Frustrating spins 1 on a fan of 6 triangles

All 8 sites have spin s = 1. H = Σ J Sᵢ·Sⱼ over 13 bonds:
J = 2 on 1–8, 3–8, 4–8, 5–8, 7–8
J = 1 on 1–2, 2–3, 5–6, 6–7
J = x on 2–8, 3–4, 4–5, 6–8
As x rises from 0, bound the first point x* at which the ground state's total spin changes.

Bounds are rounded outwards (lower ones down, upper ones up), and the intercepts and slopes of the states' lines are rounded up. Percentages come from the printed bounds.

Write H = A + xB. For x ≤ 0, Lieb–Mattis applies to the sublattices {1,3,4,5,7} and {2,6,8}, of spins 5×1 = 5 and 3×1 = 3, so S = 2. Let E be the lowest energy with S = 2, and F that of the other 8 sectors. Certified diagonalization (<0.1 s) gives, at x = 0:
S | multiplets | energy ≥ | slope ⟨B⟩ ≤
0 | 91 | −13.537 | −0.556
1 | 232 | −15.364 | 1.300
2 | 280 | −17.410 | 3.741
3 | 238 | −15.856 | 3.308
4 | 154 | −13.864 | 2.605
5 | 76 | −11.244 | 1.872
The 3 sectors left out have energy ≥ −8.226.

Split B into solvable pieces, with S(…) summing spins:
  S₄·S(3,5) ≥ −1×(2 + 1) = −3
  S₈·S(2,6) ≥ −1×(2 + 1) = −3
So B ≥ −3 − 3 = −6. By Weyl, F ≥ −15.856 − 6x while E's state at x = 0 gives E ≤ −17.409 + 3.741x, so x* ≥ 1.553/9.741 ≥ 0.159.

E and F are concave, so they lie above their chords and below their states' lines ⟨A⟩ + x⟨B⟩. The spin holds while one of E's lines is under F's chords, and has changed once one of F's lines is under E's chords. A coarse scan first finds the spin changed at x = 1, so start there.
x = 1: E ≥ −14.338 with line −15.188 + 0.852x, and F ≥ −14.644 (S = 1) with line −14.69 + 0.047x.
  −17.409 + 3.741x minus F's chord is −1.553 at 0 and 0.976 at 1, so x* ≥ 1×1.553/2.529 ≥ 0.61.
  −14.69 + 0.047x minus E's chord is 2.72 at 0 and −0.305 at 1, so x* ≤ 1×2.72/3.025 ≤ 0.90.
x = 0.8: E ≥ −14.683 with line −16.671 + 2.486x, and F ≥ −14.697 (S = 1) with line −15.048 + 0.44x.
  −16.671 + 2.486x minus F's chord is −0.815 at 0 and 0.0148 at 0.8, so x* ≥ 0.8×0.815/0.8298 ≥ 0.7857.
  −15.048 + 0.44x minus E's chord is 2.362 at 0 and −0.013 at 0.8, so x* ≤ 0.8×2.362/2.375 ≤ 0.7957.
x = 0.79: E ≥ −14.7077 with line −16.7171 + 2.5437x, and F ≥ −14.7008 (S = 1) with line −15.0595 + 0.4542x.
  [0, 0.79] is safe: at worst, at 0.79, −14.707 < −14.701.
  −16.7171 + 2.5437x minus F's chord is −0.006777 at 0.79 and 0.01486 at 0.8, so x* ≥ 0.79 + 0.01×0.006777/0.021637 ≥ 0.7931.
  −15.0595 + 0.4542x minus E's chord is 0.007018 at 0.79 and −0.01314 at 0.8, so x* ≤ 0.79 + 0.01×0.007018/0.020158 ≤ 0.7935.

So 0.7931 ≤ x* ≤ 0.7935. The width is 0.050% of the lower end, and Weyl's bound reached 20% of that end. To first order in x, S = 1 would cross at (−15.364 + 17.41)/(3.741 − 1.3) ≈ 0.838. Classical spins start to cant near 0.667. Further diagonalization finds a ground state with S = 1 at x = 0.796, 1 and 1.5; S = 2 at x = 2; S = 3 at x = 3, 5 and 10.